Lattice gas on the breathing kagome lattice, with V₁, V₂ and W

The infinite breathing kagome lattice has sites (0,0), (2,0), (0,2), repeated with periods (5,0) and (0,5), with metric R² = x² + xy + y². Each site has an occupation n = 0 or 1, and H = Σ V nᵢnⱼ + Σ W nᵢnⱼnₖ, counting each pair once, with couplings labelled by symmetry class. W acts on every image of the equilateral triangle (0,0), (2,0), (0,2) (1/3 per site).

class | R² | example | pairs per site
1 | 4 | (0,0) to (2,0) | 1
2 | 9 | (−3,0) to (0,0) | 1

Bound the least energy per site E₀ at each density θ from 0 to 1, for (V₁, V₂, W) = (6, −1, −1), (8, 2, 1) and (−5, 3, −1).

With spatial averages θ = ⟨n⟩, P = ⟨nᵢnⱼ⟩ and T = ⟨nᵢnⱼnₖ⟩, the energy per site is E = V₁P₁ + V₂P₂ + (1/3)WT. An inequality that holds in every state of a small cluster can be averaged over all the cluster's symmetry images. That makes it a linear constraint on these moments in any configuration, periodic or not. Below, a, b, c, … are the values on a cluster's sites, in order, and brackets give the classes of their pairs. Coexisting domains of two structures attain the chord between their points (θ, E). Kanamori's method proves a chord to be E₀ by writing E minus the chord as a sum of nonnegative terms.

For (6, −1, −1), E = 6P₁ − P₂ − (1/3)T. A search of periodic cells suggests these structures, with moments (θ, P₁, P₂, T):
I: the empty lattice; (0, 0, 0, 0); E = 0
II: particles only where x − y ≡ 0 mod 3 (9-site cell); (1/3, 0, 1/3, 0); E = −1/3
III: vacancies only where x − y ≡ 0 mod 3 (9-site cell); (2/3, 1/3, 2/3, 0); E = 4/3
IV: the full lattice; (1, 1, 1, 1); E = 14/3

On the pair a (−3,0), b (0,0) [in class 2], L₁ = ⟨a(1−b)⟩ = θ − P₂ ≥ 0.
On the equilateral triangle a (0,0), b (2,0), c (0,2) [all pairs in class 1; abc in T], ⟨ab(1−c) + ac(1−b) + bc(1−a)⟩ = 3P₁ − 3T, so L₂ = P₁ − T ≥ 0.
Chord I–II is exact, as E + θ = L₁ + (1/3)L₂ + (17/3)P₁ ≥ 0.
On the sites of L₂, L₃ = ⟨(1−a)(1−b)(1−c)⟩ = 1 − 3θ + 3P₁ − T ≥ 0.
Chord II–III is exact, as E − (5θ − 2) = L₁ + 2L₃ + (5/3)T ≥ 0.
On (0,0), (2,0) [in class 1], L₄ = ⟨(1−a)(1−b)⟩ = 1 − 2θ + P₁ ≥ 0.
Chord III–IV is exact, as E − (10θ − 16/3) = L₁ + (1/3)L₃ + 5L₄ ≥ 0.

So at chemical potential μ the ground state has θ = 1/3 for −1 < μ < 5 and θ = 2/3 for 5 < μ < 10. A linear program at fixed θ also bounds E₀, starting from the range that the one-site moment leaves each term alone (Fréchet's inequalities). The table gives its bound at the θ of II and III as larger clusters are admitted, and the worst gap there, relative to the 71/81 by which II beats a random arrangement with the same θ, which has E = 44/81.

θ | 1/3 | 2/3 | gap
each term alone (Fréchet) | −4/9 | 10/9 | 25%
plus L on ≤ 3 sites | −1/3 | 4/3 | 0

For (8, 2, 1), E = 8P₁ + 2P₂ + (1/3)T. The candidates are:
I: θ = 0, E = 0
V: particles only where y ≡ 2 mod 5 (3-site cell); (1/3, 0, 0, 0); E = 0
VI: vacancies only where x + y ≡ 0 mod 5 (3-site cell); (2/3, 1/3, 1/3, 0); E = 10/3
IV: θ = 1, E = 31/3

Chord I–V is exact, as E = 8P₁ + 2P₂ + (1/3)T ≥ 0.
On (0,−3), (−3,0), (0,0) [all pairs in class 2], the integer N = a+b+c has ⟨N⟩ = 3θ and ⟨N²⟩ = 3θ + 6P₂, so (N−1)(N−2) ≥ 0 gives L₅ = 1 − 3θ + 3P₂ ≥ 0.
Chord V–VI is exact, as E − (10θ − 10/3) = (8/3)L₃ + (2/3)L₅ + 3T ≥ 0.
On the sites of L₁, L₆ = ⟨(1−a)(1−b)⟩ = 1 − 2θ + P₂ ≥ 0.
On the sites of L₂, ⟨a(1−b)(1−c) + b(1−a)(1−c) + c(1−a)(1−b)⟩ = 3θ − 6P₁ + 3T, so L₇ = θ − 2P₁ + T ≥ 0.
Chord VI–IV is exact, as E − (21θ − 32/3) = (26/3)L₄ + 2L₆ + (1/3)L₇ ≥ 0.
So θ = 1/3 for 0 < μ < 10 and θ = 2/3 for 10 < μ < 21.

For (−5, 3, −1), E = −5P₁ + 3P₂ − (1/3)T. The candidates are:
I: θ = 0, E = 0
VII: particles only where x − y ≡ 0, 2, 13 mod 15 (9-site cell); (1/3, 1/3, 0, 1/3); E = −16/9
VIII: vacancies only where x − y ≡ 0, 2, 13 mod 15 (9-site cell); (2/3, 2/3, 1/3, 2/3); E = −23/9
IV: θ = 1, E = −7/3

Chord I–VII is exact, as E + (16/3)θ = (17/3)L₂ + (16/3)L₇ + 3P₂ ≥ 0.
Chord VII–VIII is exact, as E − (−(7/3)θ − 1) = (17/3)L₂ + L₅ + (16/3)L₇ ≥ 0.
Chord VIII–IV is exact, as E − ((2/3)θ − 3) = (17/3)L₂ + 3L₆ + (16/3)L₇ ≥ 0.
So θ = 1/3 for −16/3 < μ < −7/3 and θ = 2/3 for −7/3 < μ < 2/3.

The searches whose results were kept took 0.4 s.